Casimir bounds for Fe₁₂ as a truncated tetrahedron

All 12 sites are Fe³⁺ (s = 5/2). H = Σ J Sᵢ·Sⱼ over 18 bonds (model values, cm⁻¹):
J = 10 on the path 1–2–…–12, 1–11, 1–12, 2–4, 3–9, 5–7, 6–12, 8–10
Bound E₀, the lowest of its 2.2×10⁹ energies, by splitting H into solvable pieces.

Bounds, including those in the coupled state's steps, are rounded outwards (lower ones down, upper ones up). Gaps, the slack and its shares come from the printed numbers.

If H is a sum of pieces, E₀ is at least the sum of their lowest eigenvalues. S(A) sums the spins on the sites A, so S(A)² = Σ s(s+1) + 2Σ Sᵢ·Sⱼ. Two such spins of sizes a and b, coupled to c (written a ⊗ b → c), have S(A)·S(B) = [c(c+1) − a(a+1) − b(b+1)]/2. Images are under the 24 symmetries generated by (1 2)(3 11)(4 12)(5 6)(9 10), (3 4)(5 9)(6 10)(7 8)(11 12) and (1 9 5)(2 3 4)(6 11 8)(7 12 10).

Minimizing each bond, E₀ ≥ −18×10×(5/2)×(5/2 + 1) = −1575. That would need S₁·S(2,11,12) = −3×8.75 = −26.25, below its minimum −21.25.

A star is a site with some of its neighbours. A linear program shares the couplings among stars:
  5 S₁·S(2,11,12) ≥ −5×(5/2)×(15/2 + 1) = −106.25 [12 images]
Pairs in several pieces get their full J: 2×5 = 10 on 1–2, 1–11 (and pairs equivalent by symmetry). So E₀ ≥ −12×106.25 = −1275. No weights do better: ⟨Sᵢ·Sⱼ⟩ = −8.75 on 1–2, 3–9, 4–5, 6–12, 7–8, 10–11; −6.25 on 1–11, 1–12, 2–3, 2–4, 3–4, 5–6, 5–7, 6–7, 8–9, 8–10, 9–10, 11–12 obeys all such inequalities at this energy. But it makes S(1,11,12)² = 26.25 + 2×(−3×6.25) = −11.25, below its minimum 0.75.

Adding triangles:
  5 S(1,11,12)² ≥ 5×(1/2)×(3/2) = 3.75; likewise S(2,3,4)², S(5,6,7)² and S(8,9,10)²
  10 S₁·S₂ ≥ −10×(5/2)×(5/2 + 1) = −87.5; likewise S₃·S₉, S₄·S₅, S₆·S₁₂, S₇·S₈ and S₁₀·S₁₁
Subtract the squares' s(s+1) terms, 60×8.75 = 525. So E₀ ≥ 4×3.75 − 6×87.5 − 525 = −1035.

S(A)², S(B)² and S(A)·S(B) commute, so mixed pieces are solvable too, bonded or not:
  −(23/20) S(1,2)·S(3,4,11,12) + S(1,2)² + (1/4) S(3,4,11,12)² is least at 5 ⊗ 10 → 15: −(23/20)×50 + 30 + (1/4)×110 = 0 [6 images]
  −(1/2) S(1,11,12)·S(2,3,4) + (11/40) S(1,11,12)² + (11/40) S(2,3,4)² is least at 1/2 ⊗ 1/2 → 1: −(1/2)×(1/4) + (11/40)×(3/4) + (11/40)×(3/4) = 23/80 [6 images]
  (17/4) S₁·S(2,11,12) + (33/40) S(2,11,12)² is least at 5/2 ⊗ 11/2 → 3: (17/4)×(−65/4) + (33/40)×(143/4) = −6331/160 [12 images]
Pairs in several pieces get their full J: 2×17/4 + 2 − 1/2 = 10 on 1–2; 33/20 − 1/2 − 23/20 = 0 on 1–3; 1/2 − 1/2 = 0 on 1–5, 1–7; 2×17/4 + 33/20 + 3×11/20 + 1/2 − 2×23/20 = 10 on 1–11 (and pairs equivalent by symmetry). Subtract the squares' s(s+1) terms, (288/5)×(35/4) = 504. So E₀ ≥ 6×23/80 − 12×6331/160 − 504 = −9771/10.

Any state's mean energy bounds E₀ from above. A collinear state with 2, 3, 5, 6, 8, 11 down frustrates 1–12, 2–3, 5–6, 9–10 and gives −14×62.5 + 4×62.5 = −625. In a coupled state Sᵢ acts as gᵢS(A) (projection theorem), with g = 1 at first. Joining A to B adds the energy K times the product S(A)·S(B), where K = Σ J gᵢgⱼ over the bonds between them:
  Align S(3,5) to 5: g = 1/2.
  Align S(6,8) to 5: g = 1/2.
  S(6,8) with S₇, 5 ⊗ 5/2 → 5/2: product (8.75 − 30 − 8.75)/2 = −15, K = 2×10×(1/2) = 10, energy −150; g scales by (30 − 15)/8.75 = 12/7 and −5/7.
  S(6,7,8) with S₁₁, 5/2 ⊗ 5/2 → 5: product (30 − 8.75 − 8.75)/2 = 6.25, K = 0, energy 0; g scales by 1/2 and 1/2.
  S(3,5) with S₉, 5 ⊗ 5/2 → 5/2: product (8.75 − 30 − 8.75)/2 = −15, K = 10×(1/2) = 5, energy −75; g scales by (30 − 15)/8.75 = 12/7 and −5/7.
  S(3,5,9) with S₄, 5/2 ⊗ 5/2 → 1: product (2 − 8.75 − 8.75)/2 = −7.75, K = 2×10×(6/7) = 120/7, energy −930/7; g scales by 1/2 and 1/2.
  S(6,7,8,11) with S₁₀, 5 ⊗ 5/2 → 5/2: product (8.75 − 30 − 8.75)/2 = −15, K = 10×(3/7) + 10×(1/2) = 65/7, energy −975/7; g scales by (30 − 15)/8.75 = 12/7 and −5/7.
  S(6,7,8,10,11) with S₁₂, 5/2 ⊗ 5/2 → 1: product (2 − 8.75 − 8.75)/2 = −7.75, K = 10×(36/49) + 10×(6/7) = 780/49, energy −6045/49; g scales by 1/2 and 1/2.
  S₂ with S(6,7,8,10,11,12), 5/2 ⊗ 1 → 7/2: product (15.75 − 8.75 − 2)/2 = 2.5, K = 0, energy 0; g scales by (8.75 + 2.5)/15.75 = 5/7 and 2/7.
  S(2,6,7,8,10,11,12) with S(3,4,5,9), 7/2 ⊗ 1 → 5/2: product (8.75 − 15.75 − 2)/2 = −4.5, K = 10×(3/7)×(5/7) + 10×(1/2)×(5/7) + 10×(36/343)×(3/7) + 10×(−30/343)×(3/7) + 10×(−5/14)×(36/343) + 10×(−5/14)×(−5/49) > 6.6972, energy < −30.137; g scales by (15.75 − 4.5)/8.75 = 9/7 and −2/7.
  S₁ with S(2…12), 5/2 ⊗ 5/2 → 0: product (0 − 8.75 − 8.75)/2 = −8.75, K = 10×(45/49) + 10×(54/343) + 10×(9/49) = 4320/343, energy −5400/49.
So E₀ ≤ −150 − 75 − 930/7 − 975/7 − 6045/49 − 30.137 − 5400/49 < −760.85, with S = 0.

method | certified E₀ | relative gap to −873.07
18 bonds | ≥ −1575.00 | 80%
+ 48 stars | ≥ −1275.00 | 46%
+ 4 triangles | ≥ −1035.00 | 19%
24 pieces as above | ≥ −977.10 | 12%
best mixed pieces found on pairs, ≤ 6 connected sites, stars or bicliques (<0.1 s) | ≥ −976.07 | 12%
SDP, ⟨O†O⟩ ≥ 0 for O linear in the spins (5 moments, <0.1 s) | ≥ −1050.01 | 20%
SDP, O quadratic (117 moments, 0.1 s) | ≥ −900.29 | 3.1%
collinear | ≤ −625.00 | 28%
coupled | ≤ −760.85 | 13%
matrix-product state (80 multiplets kept, S = 0, 3 s) | ≤ −873.07 | 0

Uncertified ⟨Sᵢ·Sⱼ⟩, averaged over images, in the matrix-product state (coupled state in brackets): −7.27 (−7.15) on 1–2, −3.64 (−2.77) on 1–11. The last split's slack, −873.07 + 977.1 = 104.03, divides among its pieces by how far their means in that state (from unrounded correlations) exceed their minima:
piece | mean | minimum | share with images
−1.15 S(1,2)·S(3,4,11,12) + S(1,2)² + 0.25 S(3,4,11,12)² | 8.75 | 0 | 50%
4.25 S₁·S(2,11,12) + 0.825 S(2,11,12)² | −36.7 | −6331/160 | 33%
−0.5 S(1,11,12)·S(2,3,4) + 0.275 S(1,11,12)² + 0.275 S(2,3,4)² | 3.15 | 0.2875 | 17%